Sobolev-type inequalities for a quadratic-plus-quartic potential in three dimensions

(a) A particle in three dimensions has H = −∇² + V with V = r⁴ + r²/2 (ħ²/2m = 1). E₀ is its lowest energy with angular momentum ℓ = 1. Bound E₀ from below by integrals over the classically allowed region.
(b) As in (a), with ℓ = 2.

Bounds are rounded outwards (lower ones down, upper ones up), and integrals are rounded up. Gaps and percentages come from the rounded numbers as printed.

(a) Writing ψ = rYf(r), with Y a spherical harmonic, makes f a radial function in 5 dimensions, with ∇²f = f″ + 4f′/r and weight r⁴.

On the line, a well −v binds with energy at most κ², where κ^(2p − 1) = Cₚ∫vᵖ, C₁ = 1/2, C₂ = 3/16 and C₃ = 5/36 (Keller's sharp form of Sobolev's inequality). In the variable ln r, H ≥ μ says that the well r²(μ − V) binds with κ ≤ 3/2. V increases, so for μ = V(R) it is enough that Cₚ∫r^(2p − 1)(μ − V)ᵖ dr over (0, R) is at most (3/2)^(2p − 1).

With r = Rs, μ − V = a(1 − s⁴) + b(1 − s²), where a = R⁴ and b = R²/2. Let Iₚ = ∫r^(2p − 1)(μ − V)ᵖ over (0, R).

I₁ = R²(a/3 + b/4) = R⁶/3 + R⁴/8. At R = 1.4, with each term rounded up, that is at most 2.51 + 0.481 = 2.991, within the allowed 3, so E₀ ≥ 1.4⁴ + (1/2)·1.4² = 6027/1250 > 4.821.

I₂ = R⁴(a²/12 + 7ab/60 + b²/24) = R¹²/12 + 7R¹⁰/120 + R⁸/96. At R = 1.52, with each term rounded up, that is at most 12.68 + 3.85 + 0.3 = 16.83, within the allowed 18, so E₀ ≥ 1.52⁴ + (1/2)·1.52² > 6.493.

I₃ = R⁶(8a³/315 + 29a²b/560 + ab²/28 + b³/120) = 8R¹⁸/315 + 29R¹⁶/1120 + R¹⁴/112 + R¹²/960. At R = 1.49, with each term rounded up, that is at most 33.28 + 15.29 + 2.38 + 0.13 = 51.08, within the allowed 2187/40, so E₀ ≥ 1.49⁴ + (1/2)·1.49² > 6.038.

Upper bound. The mean energy of any trial state is at least E₀. The state f = e^(−ar²/2) has ⟨rⁿ⁺²⟩/⟨rⁿ⟩ = (n + 5)/(2a), and kinetic energy 5a/2. So ⟨H⟩ = 5a/2 + 35/(4a²) + 5/(4a), which has a minimum near a = 2.00, and a = 2 gives E₀ ≤ 5 + 35/16 + 5/8 = 125/16 < 7.813.

A more flexible state does better. Take f = (1 + r²/2)φ with φ = e^(−5r²/4), so that f′/φ = −5r³/4 − 3r/2. Averaging over the normalized φ², ⟨rⁿ⁺²⟩/⟨rⁿ⟩ = (n + 5)/5, so ⟨r²⟩ = 1, ⟨r⁴⟩ = 7/5, ⟨r⁶⟩ = 63/25 and ⟨r⁸⟩ = 693/125. Then
  norm = ⟨r⁴/4 + r² + 1⟩ = 7/20 + 1 + 1 = 47/20
  kinetic = ⟨25r⁶/16 + 15r⁴/4 + 9r²/4⟩ = 63/16 + 21/4 + 9/4 = 183/16
  potential = ⟨r⁸/4 + 9r⁶/8 + 3r⁴/2 + r²/2⟩ = 693/500 + 567/200 + 21/10 + 1/2 = 6821/1000
and E₀ ≤ (183/16 + 6821/1000)/(47/20) = 36517/4700 < 7.770.

So 6.493 ≤ E₀ ≤ 7.770, a gap of 16% of the height above the bottom of the well. Numerically (uncertified) E₀ ≈ 7.7592. On the same scale the lower bounds 4.821, 6.493 and 6.038 miss it by 38%, 16% and 22%, and the upper bounds 7.813 and 7.770 by 0.69% and 0.14%.

(b) Writing ψ = r²Yf(r), with Y a spherical harmonic, makes f a radial function in 7 dimensions, with ∇²f = f″ + 6f′/r and weight r⁶.

In the variable ln r, H ≥ μ says that the well r²(μ − V) binds with κ ≤ 5/2. V increases, so for μ = V(R) it is enough that Cₚ∫r^(2p − 1)(μ − V)ᵖ dr over (0, R) is at most (5/2)^(2p − 1).

With r = Rs, μ − V = a(1 − s⁴) + b(1 − s²), where a = R⁴ and b = R²/2.

I₁ = R²(a/3 + b/4) = R⁶/3 + R⁴/8. At R = 1.5, with each term rounded up, that is at most 3.797 + 0.633 = 4.43, within the allowed 5, so E₀ ≥ 1.5⁴ + (1/2)·1.5² = 99/16 > 6.187.

I₂ = R⁴(a²/12 + 7ab/60 + b²/24) = R¹²/12 + 7R¹⁰/120 + R⁸/96. At R = 1.74, with each term rounded up, that is at most 64.19 + 14.84 + 0.88 = 79.91, within the allowed 250/3, so E₀ ≥ 1.74⁴ + (1/2)·1.74² > 10.680.

I₃ = R⁶(8a³/315 + 29a²b/560 + ab²/28 + b³/120) = 8R¹⁸/315 + 29R¹⁶/1120 + R¹⁴/112 + R¹²/960. At R = 1.73, with each term rounded up, that is at most 489.4 + 166.7 + 19.3 + 0.8 = 676.2, within the allowed 5625/8, so E₀ ≥ 1.73⁴ + (1/2)·1.73² > 10.453.

Upper bound. The state f = e^(−ar²/2) has ⟨rⁿ⁺²⟩/⟨rⁿ⟩ = (n + 7)/(2a), and kinetic energy 7a/2. So ⟨H⟩ = 7a/2 + 63/(4a²) + 7/(4a), which has a minimum near a = 2.16, and a = 9/4 gives E₀ ≤ 63/8 + 28/9 + 7/9 = 847/72 < 11.764.

A more flexible state does better. Take f = (1 + 3r²/4)φ with φ = e^(−11r²/8), so that f′/φ = −33r³/16 − 5r/4. Averaging over the normalized φ², ⟨rⁿ⁺²⟩/⟨rⁿ⟩ = 2(n + 7)/11, so ⟨r²⟩ = 14/11, ⟨r⁴⟩ = 252/121, ⟨r⁶⟩ = 504/121 and ⟨r⁸⟩ = 13104/1331. Then
  norm = ⟨9r⁴/16 + 3r²/2 + 1⟩ = 567/484 + 21/11 + 1 = 1975/484
  kinetic = ⟨1089r⁶/256 + 165r⁴/32 + 25r²/16⟩ = 567/32 + 945/88 + 175/88 = 10717/352
  potential = ⟨9r⁸/16 + 57r⁶/32 + 7r⁴/4 + r²/2⟩ = 7371/1331 + 3591/484 + 441/121 + 7/11 = 91777/5324
and E₀ ≤ (10717/352 + 91777/5324)/(1975/484) < 11.686.

So 10.680 ≤ E₀ ≤ 11.686, a gap of 8.6% of the height above the bottom of the well. Numerically (uncertified) E₀ ≈ 11.6801. On the same scale the lower bounds 6.187, 10.680 and 10.453 miss it by 47%, 8.6% and 11%, and the upper bounds 11.764 and 11.686 by 0.72% and 0.051%.